Moment hierarchy for a compass–Γ-type model on a six-coordinated tetragonal net, K = (1, 1), Γ = 0.2

Spins 1/2 with Pauli matrices σ = (X, Y, Z) sit on an infinite six-coordinated tetragonal net. Its 3D cell has two sites (A1, A2), and A1(0,0,1) is A1 shifted by (0,0,1) cells. Each cell's six bonds form two symmetry classes:
class 1, K₁ = 1: x-bond A1–A1(0,0,1); y-bond A2–A2(0,1,0) (making chains)
class 2, K₂ = 1: x-bonds A1–A2, A1–A2(0,0,−1); y-bonds A1–A2(1,0,0), A1–A2(1,−1,0) (making a connected net)
H = Σ K σᵞᵢσᵞⱼ + Γ Σ (σᵅᵢσᵝⱼ + σᵝᵢσᵅⱼ) counts each bond once, with Γ = 0.2. Here γ is the bond's own axis, and α and β are the other two. Bound the ground-state energy per site, e.

Bounds and proved ranges are rounded outwards (lower ends down, upper ends up), and a tiny safety margin can shift even round values. Gaps and percentages come from the printed numbers.

Let k₁, k₂ be the means of ⟨σᵞσᵞ⟩ over each class and g₁, g₂ those of ⟨σᵅσᵝ + σᵝσᵅ⟩ over each class. Then e = k₁ + 2k₂ + 0.2 g₁ + 0.4 g₂. A symmetry that permutes the bonds' axes permutes X, Y and Z with them, by a rotation that includes time reversal if the permutation is odd. One bond is diagonal in Bell states, with levels −1, −1, 0.6, 1.4. Term by term, e ≥ −3 × 1 = −3.0000.

Any state bounds e from above. These repeat a unit along the given cell vectors, perhaps with commuting or disjoint gates on top, so that interval arithmetic can evaluate them on the infinite lattice.
optimized unit | repeated by | e ≤
16 unentangled spins | (2,−1,0) (1,0,2) (0,2,0) | −1.0348
eight spins with 24 commuting gates exp(−iθSᶻSᶻ), one a bond, in local axes | (1,0,0) (1,−1,2) (1,−2,0) | −1.0329
one 16-site cluster | (2,−1,0) (1,0,2) (0,2,0) | −1.0360
one 16-site cluster joined by four 4-site gates | (2,−1,0) (1,0,2) (0,2,0) | −1.0370

The matrix ⟨P†Q⟩ over any list of operators is positive semidefinite in every state. A ground state averaged over symmetries keeps its energy, so entries can be equated under translations and 8 point operations, and many vanish or coincide by spin symmetries and time reversal. Optimizing over the remaining entries, or moments, is a semidefinite program, whose dual certificate is verified in interval arithmetic. The list is centred on A1, with 1 included, and reach is the sum of an operator's sites' distances from the centre, in bonds. For example, with A1, A1(0,0,1), A2, A2(1,0,0) as sites 0 to 3, the matrix's real part includes
P \ Q | X₀ | X₁ | X₂ | iZ₀Z₁ | iZ₀Z₂
X₀ | 1 | k₁ | k₂ | (1/2)g₁ | ⟨Y₀Z₂⟩
X₁ | k₁ | 1 | k₂ | (1/2)g₁ | 0
X₂ | k₂ | k₂ | 1 | 0 | ⟨Z₀Y₂⟩
iZ₀Z₁ | (1/2)g₁ | (1/2)g₁ | 0 | 1 | ⟨Z₁Z₂⟩
iZ₀Z₂ | ⟨Y₀Z₂⟩ | 0 | ⟨Z₀Y₂⟩ | ⟨Z₁Z₂⟩ | 1

rung | operators added (how many) | moments | e ≥ | relative gap to −1.0370 | uncertified k₁, k₂, g₁, g₂ | seconds
1 | X, Y, Z to reach 1 (21); H's own bond strings to reach 1 (18) | 54 | −1.2941 | 25% | −0.45, −0.32, −0.33, −0.36 | <0.1
2 | X, Y, Z to reach 2 (93); H's own bond strings to reach 2 (27) | 336 | −1.0953 | 5.6% | −0.33, −0.29, −0.30, −0.31 | 0.2
3 | other Pauli strings on bonds to reach 2 (54) | 735 | −1.0813 | 4.3% | −0.37, −0.28, −0.24, −0.27 | 0.6
4 | X, Y, Z to reach 3 (261); H's own bond strings to reach 4 (165) | 3520 | −1.0781 | 4.0% | −0.38, −0.28, −0.23, −0.26 | 27

Starting from rung 3's −1.0813, each group of operators is either dropped or extended by one shell, and the extensions' gains were used to choose rung 4:
operators | e ≥ if dropped | next reach (how many) | moments | e ≥ if extended
X, Y, Z | −1.0899 | 3 (261) | 1251 | −1.0784
H's own bond strings | −1.1918 | 3 (99) | 2026 | −1.0806
other Pauli strings on bonds | −1.0953 | not run | – | –
Dropping H's own bond strings costs most, 0.1105 or 249% of that rung's gap. Of the extensions that were run, that of X, Y, Z gains most, 0.0029 or 6.5% of that rung's gap.

Rung 4 raises the −3.0000 found by hand to −1.0781, with a separate certificate that isn't printed. So −1.0781 ≤ e ≤ −1.0370, which is 0.0022 to 0.0433 below the unentangled state's −1.0348. Diagonalizing 8 sites with periods (1,0,2) (1,−1,−1) (0,1,−1) gives an uncertified −1.0149, which the upper bound rules out for the infinite lattice. Minimizing and maximizing a mean under rung 3 and e ≤ −1.0370 bounds it too.
symmetry-averaged mean | rung 4, uncertified | best trial state | proved range
k₁ | −0.376 | −0.960 | −0.989 to 0.164
k₂ | −0.276 | −0.001 | −0.529 to 0.016
g₁ | −0.233 | −0.015 | not run
g₂ | −0.262 | −0.181 | −0.495 to −0.042

At other values of Γ, rung 3 and a state with commuting gates, its repeating unit and angles chosen afresh for each row, give these bounds, beside the rung's uncertified means:
Γ | e ≥ | e ≤ | relative gap | k₁ | k₂ | g₁ | g₂
−0.4 | −1.3019 | −1.1711 | 11% | −0.23 | −0.26 | 0.44 | 0.47
−0.2 | −1.0813 | −1.0329 | 4.7% | −0.37 | −0.28 | 0.24 | 0.27
0 | −1.0001 | −0.9999 | 0.020% | −0.38 | −0.31 | 0.00 | 0.00
0.4 | −1.3019 | −1.1711 | 11% | −0.23 | −0.26 | −0.44 | −0.47
0.6 | −1.6210 | −1.5100 | 7.4% | −0.07 | −0.25 | −0.60 | −0.59
1 | −2.4059 | −2.2473 | 7.1% | 0.08 | −0.19 | −0.77 | −0.67